30 bosons in a double well with repulsion: bounds from sums of squares

30 bosons share two modes, with hopping 0.5 and on-site interaction U = 1. S_z is half the population difference, and a constant is dropped. On the 31 states of S = 15, with [S_x, S_y] = iS_z,
H = S_z² − S_x.
Bound the lowest eigenvalue E.

Bounds are rounded outwards (lower ones down, upper ones up). Gaps and percentages come from the printed numbers, unless stated otherwise.

A coherent state along the unit vector n has ⟨S_x²⟩ = 217.5 n_x² + 7.5, so ⟨H⟩ = 217.5 n_z² − 15 n_x + 7.5. At n = (1, 0, 0), E ≤ −7.50. At the unrounded minimum the curvatures of ⟨H⟩/S are 1.000 and 30.00, so harmonic fluctuations would lower its −7.500 by (√30.00 − √1.000)²/4, to −12.511 (uncertified). With m the projection on the unrounded best n, the states m = 14 and 13 lie 15.5 and 30.0 above m = 15, and |⟨15|H|13⟩| ≈ 10.4. Mixing m ≥ 13 gives E ≤ −10.768, m ≥ 11 gives E ≤ −11.856, m ≥ 7 gives E ≤ −12.548 and m ≥ −1 gives E ≤ −12.735.

Berezin–Lieb. H is an integral over coherent-state projectors, which resolve the identity, of a function found by S_x → 16 n_x and S_x² → 16·16.5 n_x² − 8. So E is at least that function's minimum on the sphere. The function is 264 n_z² − 16 n_x − 8. Adding 7.92 (n² − 1) and completing squares, E ≥ −8 − 7.92 − 8²/7.92 ≥ −24.01.

Real squares. Adding 0.03 times the Casimir S_x² + S_y² + S_z² = 240 gives H + 7.2 = 0.03 S_x² + 0.03 S_y² + 1.03 S_z² − S_x. Completing each square, E ≥ −7.2 − 0.5²/0.03 ≥ −15.54. Equality would need the sharp values S_x ≈ 16.7, S_y = 0 and S_z = 0, against ΔS_y ΔS_z ≥ |⟨S_x⟩|/2 ≈ 8.35.

Complex squares are positive too, and bring in the commutators:
A = 0.0295 S_x − 0.413, A†A = 0.00087025 S_x² − 0.024367 S_x + 0.170569,
B = 1.0295 S_z − 0.174 iS_y, B†B = 0.030276 S_y² + 1.05987025 S_z² − 0.179133 S_x.
With 0.0295 times the Casimir,
H + 7.08 = 0.0295 S_x² + 0.0295 S_y² + 1.0295 S_z² − S_x = A†A/0.0295 + B†B/1.0295 + r S_y² − 0.413²/0.0295,
where r = 0.0295 − 0.174²/1.0295 ≈ 9.2×10⁻⁵ > 0. So E ≥ −7.08 − 0.413²/0.0295 ≥ −12.87.

Diagonalization gives E ≤ −12.74118, which is about 5.24 below the best coherent state's −7.500. Gaps are shares of that 5.24. The ground state's unrounded moments give ⟨A†A/0.0295⟩ ≈ 0.10, ⟨B†B/1.0295⟩ ≈ 0.015 and ⟨r S_y²⟩ ≈ 0.0035. The harmonic estimate is too high by 4.4%. The best sums of squares of polynomials of degree d in the spin give these bounds, beside the (uncertified) moments of their dual solutions. Each row has its own certificate, which isn't printed, so d = 1 can beat the rounded squares above.
d | operators | E ≥ | gap | ⟨S_x²⟩ | ⟨S_y²⟩ | ⟨S_z²⟩ | ⟨S_x⟩ | time
1 | 4 | −12.85814 | 2.2% | 197.26 | 41.55 | 1.19 | 14.05 | 20 ms
2 | 9 | −12.74199 | 0.015% | 200.76 | 37.94 | 1.30 | 14.05 | 50 ms
3 | 16 | −12.74119 | 0.00019% | 200.78 | 37.91 | 1.31 | 14.05 | 0.2 s
exact | – | −12.74119 | – | 200.78 | 37.91 | 1.31 | 14.05 | –

For other spins, with the linear terms multiplied by S/15, the energy, that scale and each method's gap are below. The row S = 15 uses the figures above, and the others unrounded ones.
S | E ≤ | scale | Berezin–Lieb | real squares | d = 1 | d = 2
7/2 | −0.29 | 1.23 | 244% | 51% | 9.6% | 3.2%
15/2 | −2.63 | 2.63 | 223% | 52% | 4.3% | 0.14%
15 | −12.74 | 5.24 | 215% | 53% | 2.2% | 0.015%
30 | −55.45 | 10.5 | 212% | 53% | 1.1% | ≤0.01%
60 | −230.88 | 20.9 | 209% | 53% | 0.57% | ≤0.01%